Cutting planes from counting electrons and coupling spins: 6 electrons in 6 orbitals of the triplet [C]=C(C)N=O

The triplet C₃H₃NO (SMILES [C]=C(C)N=O, with its heavy atoms numbered from the left). Its heavy atoms lie in the xy plane. Bond lengths in Å: C1–C2 1.35; N–O 1.20. We keep 6 electrons in 6 localized ROHF/6-31G orbitals of the triplet, and freeze the other 30. Filled in the mean field: 1 = π(N–O), 2 = πz(C1–C2). Half filled: 3 = π*(N–O), 4 = pz(C1) − pz(N) + pz(O). Empty: 5 = p(C1), 6 = πz*(C1–C2).

H = Σ h_pq E_pq + ½ Σ (pq|rs)(E_pq E_rs − δ_qr E_ps), where E_pq = a_p†a_q + b_p†b_q, and a and b annihilate up and down electrons. Our bounds are for this finite model, defined by these rounded integrals, with h_pq = h_qp, (pq|rs) = (qp|rs) = (rs|pq) and all others zero. Repulsion integrals under 4 were replaced by their mean field. All energies are in millihartree.
h11 = −2628, h22 = −2041, h33 = −2324, h44 = −2279, h55 = −1559, h66 = −1621, h13 = −80, h15 = −63, h24 = 288, h26 = 65, h35 = −71, h46 = 234
(11|11) = 559, (11|22) = 267, (11|33) = 544, (11|44) = 454, (11|55) = 217, (11|66) = 269, (22|22) = 438, (22|33) = 276, (22|44) = 321, (22|55) = 389, (22|66) = 445, (33|33) = 547, (33|44) = 452, (33|55) = 224, (33|66) = 281, (44|44) = 470, (44|55) = 280, (44|66) = 327, (55|55) = 611, (55|66) = 421, (66|66) = 474
(13|13) = 189, (14|14) = 16, (15|15) = 6, (23|23) = 4, (24|24) = 62, (25|25) = 11, (26|26) = 115, (34|34) = 20, (35|35) = 11, (36|36) = 5, (45|45) = 6, (46|46) = 66, (56|56) = 15
(11|13) = −29, (11|15) = 25, (11|24) = −82, (11|35) = 40, (11|46) = −91, (22|13) = 54, (22|24) = 19, (22|26) = −44, (22|35) = −7, (22|46) = 23, (33|13) = −24, (33|15) = 24, (33|24) = −78, (33|26) = −5, (33|35) = 39, (33|46) = −87, (44|13) = 26, (44|15) = 20, (44|24) = −71, (44|26) = 14, (44|35) = 26, (44|46) = −73, (55|13) = 28, (55|15) = −21, (55|24) = 78, (55|26) = 77, (55|35) = −40, (55|46) = 86, (66|13) = 52, (66|24) = 28, (66|26) = −36, (66|35) = −9, (66|46) = 33
(12|14) = −5, (12|34) = −5, (13|15) = 20, (13|24) = −23, (13|26) = −9, (13|35) = 11, (13|46) = −11, (14|16) = −6, (14|23) = −4, (14|34) = 7, (14|36) = −4, (15|24) = −15, (15|26) = −5, (15|35) = 8, (15|46) = −14, (16|34) = −4, (23|34) = −6, (24|26) = 25, (24|35) = −21, (24|46) = 60, (25|45) = 7, (25|56) = 12, (26|35) = −9, (26|46) = 28, (34|36) = −7, (35|46) = −22, (45|56) = 9

How far can a lower bound on the energy E of the lowest triplet be raised by linear inequalities that can be derived by hand, with no new matrix conditions? The variational 2-RDM (two-electron reduced density matrix) lower bound, or bootstrap, is a semidefinite program. Its unknowns are the one- and two-body moments (expectation values), and it minimizes ⟨H⟩ under conditions that the true state meets. The moments that it finds, the minimizer, need not be those of any state. They can be taken real, and averaged over spin rotations and the changes of orbitals' signs that leave H unchanged. For an open shell, averaging over rotations makes the program smaller but the bound weaker. We start with the sum rules ⟨N⟩ = 6, ⟨E_pq N⟩ = 6⟨E_pq⟩ and ⟨S²⟩ = 2, and with ⟨O†O⟩ ≥ 0 for every O that removes two electrons (the P condition), adds two (Q) or moves one (G). At each step we try several further conditions, and keep the cheapest that gains at least half as much as the best.

For orbital 1, say, α1 = a1†a1, β1 = b1†b1, α1′ = 1 − α1, n1 = E11, m1 = 2 − n1, q1 = n1 − 1, S1 is its spin, and z1 and s1 project on zero and single occupation. A configuration lists the number of electrons in each orbital. The upper bound comes from a trial state, here the lowest triplet eigenvector, at −8561.571. Its main configurations, with their weights rounded down, are 221100 92.8%, 211101 3.1%, 201102 1.7%, 210210 0.42%, 220110 0.34%, 211200 0.34%. Numbers are computed in floating point unless they are called proved. Proved bounds are rounded outwards. Unproved energies and gains can be off by 1 in their last digit, as we round them so that they add up. Working uses the printed numbers, an expectation value given without working uses the unrounded moments, and a 0 may be a small number rounded.

Step 1. P, Q and G give −8570.627, which leaves a gap of 9.056. We show a few of the moments, rounded, in units of 10⁻⁴. We mostly pick ones that differ a lot from the trial state's, or that a test below depends on.
moment | meaning | trial state | minimizer
n5 | electrons in p(C1) | 136 | 546
q3 | excess electrons in π*(N–O) | −73 | −228
z2 | πz(C1–C2) empty | 191 | 351
m2n6 | holes in πz(C1–C2) times electrons in πz*(C1–C2) | 1082 | 1395
S2·S3 | spin correlation of πz(C1–C2) and π*(N–O) | 56 | 137
S2·S4 | spin correlation of πz(C1–C2) and orbital 4 | −164 | −248
E62² | a pair from πz(C1–C2) to πz*(C1–C2) | −2588 | −3222
Against the trial state, the minimizer changes the terms of H that move no electrons by +20.04. Among the others, it saves most on moving a pair from πz(C1–C2) to πz*(C1–C2) (−7.29), then an electron from πz(C1–C2) to orbital 4 (−4.75), then an electron from orbital 4 to πz*(C1–C2) (−4.48).

To find the numbered tests, we scan thousands of simple inequalities at the minimizer, and pick a few that it breaks, favouring short ones with a large estimated gain.

(1) W = S2·S4 − S2·S3 vanishes unless πz(C1–C2) has an unpaired electron. If only orbital 4 has one too, W ≥ −¾, and if only 3 has, W ≥ −¼. If both have, W is 0 in the quartet and ±½√3 in the doublets. So, rounding down, W ≥ −⅞ s2.
⟨⅞ s2 + S2·S4 − S2·S3⟩ = ⅞(212) + (−248) − 137 = −199.5, which is impossible. The trial state gives 152. Mixing in 199.5/351.5 ≈ 57% of the trial state would repair it, so alone it can close at most that much of the gap.

(2) The spin of π*(N–O) can couple to πz(C1–C2) only while that holds one electron, and S2·S3 is −¾ in a singlet and ¼ in a triplet. So S2·S3 ≤ ¼ s2.
⟨¼ s2 − S2·S3⟩ = ¼(212) − 137 = −84, which is impossible. The trial state gives 50. So alone it can close at most 84/134 ≈ 63% of the gap.

(3) X = α4 + α6 − α2′ takes integer values, so X(X − 1) ≥ 0.
⟨½X(X − 1)⟩ = ⟨α2′ − α2′α4 − α2′α6 + α4α6⟩ = 457 − 349 − 334 + 129 = −97, which is impossible. The trial state gives 2.1.

A triangle inequality says that the probabilities of an occupation pattern on three spin orbitals and of its opposite have a nonnegative sum.
A condition's cost is its number of Lagrange multipliers: one for an equation or inequality, and r(r + 1)/2 for each spin block with r rows, which makes 2034 for P, Q and G. Its gain is the rise in the bound when we add it and solve again.
condition | cost | gain
(1) alone | 1 | 0.417
(2) alone | 1 | 0.305
(3) alone | 1 | 1.534
(3) for every choice of orbitals | 20 | 1.534
(2) for every choice of orbitals | 30 | 0.653
(1) for every choice of orbitals | 120 | 0.767
all triangle inequalities | 440 | 1.710
We keep (3) alone, and the gap falls to 7.522.

Step 2.
moment | meaning | trial state | minimizer
n5 | electrons in p(C1) | 136 | 405
z1 | π(N–O) empty | 16 | 64
S2·S3 | spin correlation of πz(C1–C2) and π*(N–O) | 56 | 133
S3·S6 | spin correlation of π*(N–O) and πz*(C1–C2) | 56 | 132
E62² | a pair from πz(C1–C2) to πz*(C1–C2) | −2588 | −3267

(4) Let T = S3 + S5, the spin of π*(N–O) and p(C1), and R = S − T. They must couple to spin 1, so T·S = ½(S² + T² − R²) is 0 if T² = 0, and otherwise has these ranges: T² = ¾, −½ to 1; T² = 2, −1 to 2. So 4 T² − 3 T·S ≥ 0.
⟨T²⟩ = ⟨¾ s3 + ¾ s5 + 2 S3·S5⟩ = ¾(9762) + ¾(378) + 2(−86) = 7433
⟨T·R⟩ = ⟨S1·S3 + S2·S3 + S3·S4 + S3·S6 + S1·S5 + S2·S5 + S4·S5 + S5·S6⟩ = 4 + 133 + 2362 + 132 + (−30) + 33 + 2 + 8 = 2644
With T·S = T² + T·R, ⟨4 T² − 3 T·S⟩ = ⟨T² − 3 T·R⟩ = 7433 − 3(2644) = −499, which is impossible. The trial state gives 45.

(5) W = 3 S1·S5 − S1·S3 vanishes unless π(N–O) has an unpaired electron. If only orbital 5 has one too, W ≥ −9/4, and if only 3 has, W ≥ −¼. If both have, W is ½ in the quartet and −½ ± ½√13 in the doublets. So, rounding down, W ≥ −(19/8) s1.
⟨(19/8) s1 + 3 S1·S5 − S1·S3⟩ = (19/8)(19) + 3(−30) − 4 ≈ −49, which is impossible. The trial state gives 24.7. So alone it can close at most 49/73.7 ≈ 66% of the gap.

(6) The spin of π*(N–O) can couple to πz*(C1–C2) only while that holds one electron. So S3·S6 ≤ ¼ s6.
⟨¼ s6 − S3·S6⟩ = ¼(262) − 132 = −66.5, which is impossible. The trial state gives 36. So alone it can close at most 66.5/102.5 ≈ 65% of the gap.

condition | cost | gain
(4) alone | 1 | 0.474
(5) alone | 1 | 0.110
(6) alone | 1 | 0.119
(4), (5) and (6) | 3 | 0.568
(4) for every choice of orbitals | 15 | 0.474
(6) for every choice of orbitals | 30 | 0.244
(5) for every choice of orbitals | 120 | 0.110
(1) for every choice of orbitals | 120 | 0.132
all triangle inequalities | 440 | 0.176
The last addition has cut the gain of all triangle inequalities from 1.710 to 0.176. We keep (4) alone, and the gap falls to 7.048.

Step 3.
moment | meaning | trial state | minimizer
n5 | electrons in p(C1) | 136 | 411
q3 | excess electrons in π*(N–O) | −73 | −183
z1 | π(N–O) empty | 16 | 59
E31² | a pair from π(N–O) to π*(N–O) | −65 | −202
E62² | a pair from πz(C1–C2) to πz*(C1–C2) | −2588 | −3197

(7) W = 3 S1·S5 − S1·S2 vanishes unless π(N–O) has an unpaired electron. If only orbital 5 has one too, W ≥ −9/4, and if only 2 has, W ≥ −¼. If both have, W is ½ in the quartet and −½ ± ½√13 in the doublets. So, rounding down, W ≥ −(19/8) s1.
⟨(19/8) s1 + 3 S1·S5 − S1·S2⟩ = (19/8)(30) + 3(−40) − 11 ≈ −60, which is impossible. The trial state gives 26.6. So alone it can close at most 60/86.6 ≈ 69% of the gap.

(8) X = α3 + β3 − α1′ takes integer values, so X(X − 1) ≥ 0.
⟨½X(X − 1)⟩ = ⟨α1′ − α1′α3 − α1′β3 + α3β3⟩ = 74 − 59 − 62 + 5 = −42, which is impossible. The trial state gives 2.8.

(9) An orbital that is empty or doubly occupied acts as a spin ½ (Anderson's pseudospin), which adding a pair flips. W = ¼[(n1 − 1)(n3 − 1) + (E13² + E31²)] is a product of the pseudospins of π(N–O) and π*(N–O). It is ¼ or −¾ if neither is singly occupied, and otherwise 0. So W ≥ −¾(1 − s3).
⟨¾(1 − s3) + W⟩ = ⟨¾ + ¼ q3 − ¾ s3 − ¼ m1q3 + ½ E31²⟩ = 7500 + ¼(−183) − ¾(9808) − ¼(94) + ½(−202) = −26.25, which is impossible. The trial state gives 24. So alone it can close at most 26.25/50.25 ≈ 52% of the gap.

condition | cost | gain
(7) alone | 1 | 0.100
(8) alone | 1 | 0.224
(9) alone | 1 | 0.090
(7), (8) and (9) | 3 | 0.311
(8) for every choice of orbitals | 30 | 0.226
(9) for every choice of orbitals | 30 | 0.090
(6) for every choice of orbitals | 30 | 0.001
(7) for every choice of orbitals | 120 | 0.108
all triangle inequalities | 440 | 0.302
The last addition has raised the gain of all triangle inequalities from 0.176 to 0.302. We keep (8) alone, and the gap falls to 6.824.

Step 4.
moment | meaning | trial state | minimizer
n5 | electrons in p(C1) | 136 | 433
z1 | π(N–O) empty | 16 | 52
m2n5 | holes in πz(C1–C2) times electrons in p(C1) | 71 | 296
S1·S5 | spin correlation of π(N–O) and p(C1) | −13 | −42
E62² | a pair from πz(C1–C2) to πz*(C1–C2) | −2588 | −3192
Against the trial state, the minimizer changes the terms of H that move no electrons by +12.66. Among the others, it saves most on moving a pair from πz(C1–C2) to πz*(C1–C2) (−6.94), then an electron from orbital 4 to πz*(C1–C2) (−2.56), then an electron from πz(C1–C2) to orbital 4 (−2.42).

(10) W = 3 S1·S5 − S1·S6 vanishes unless π(N–O) has an unpaired electron. If only orbital 5 has one too, W ≥ −9/4, and if only 6 has, W ≥ −¼. If both have, W is ½ in the quartet and −½ ± ½√13 in the doublets. So, rounding down, W ≥ −(19/8) s1.
⟨(19/8) s1 + 3 S1·S5 − S1·S6⟩ = (19/8)(32) + 3(−42) − 10 = −60, which is impossible. The trial state gives 27.9. So alone it can close at most 60/87.9 ≈ 68% of the gap.

condition | cost | gain
(10) alone | 1 | 0.081
(10) for every choice of orbitals | 120 | 0.095
(7) for every choice of orbitals | 120 | 0.095
all triangle inequalities | 440 | 0.078
We keep (10) alone, and the gap falls to 6.743.

One more scan finds no promising inequality that differs much from the earlier tests, so we stop.

Erdahl's T1 condition is ⟨O†O + OO†⟩ ≥ 0 for any sum O of products of three annihilators. The three-body terms cancel. T2 is like T1, but for products of a creator followed by two annihilators. T2′ extends T2 by letting each of its two squares add its own single annihilators, on any of the same orbitals, to O.
These four additions cost 4, and close 26% of the gap. Leaving out each addition in turn would lose 1.301, 0.650, 0.213 and 0.081. For comparison, P, Q and G would leave 4.623 with all of T1 at a cost of 2695, or 0.591 with all of T2′ at a cost of 30201. On top of all of T2′, our inequalities would add next to nothing.

For the member of the multiplet with Sz = S, which S₊ annihilates, instead of the average over rotations, P, Q and G alone would cost 5772 and leave an energy gap of 1.216.

For the conditions that we kept, the Lagrange multipliers write H as a constant plus terms with nonnegative expectation values (a sum-of-squares certificate, too long to print). Rounding them and the trial state, checking in exact arithmetic and rounding the result outwards proves −8568.314 ≤ E ≤ −8561.570.
Evaluating the certificate in the trial state shows where the remaining gap is, rounded so as to add up: 0.718 in P, 0.598 in Q, 5.208 in G, 0.049 in (3), 0.079 in (4), 0.021 in (8) and 0.070 in (10).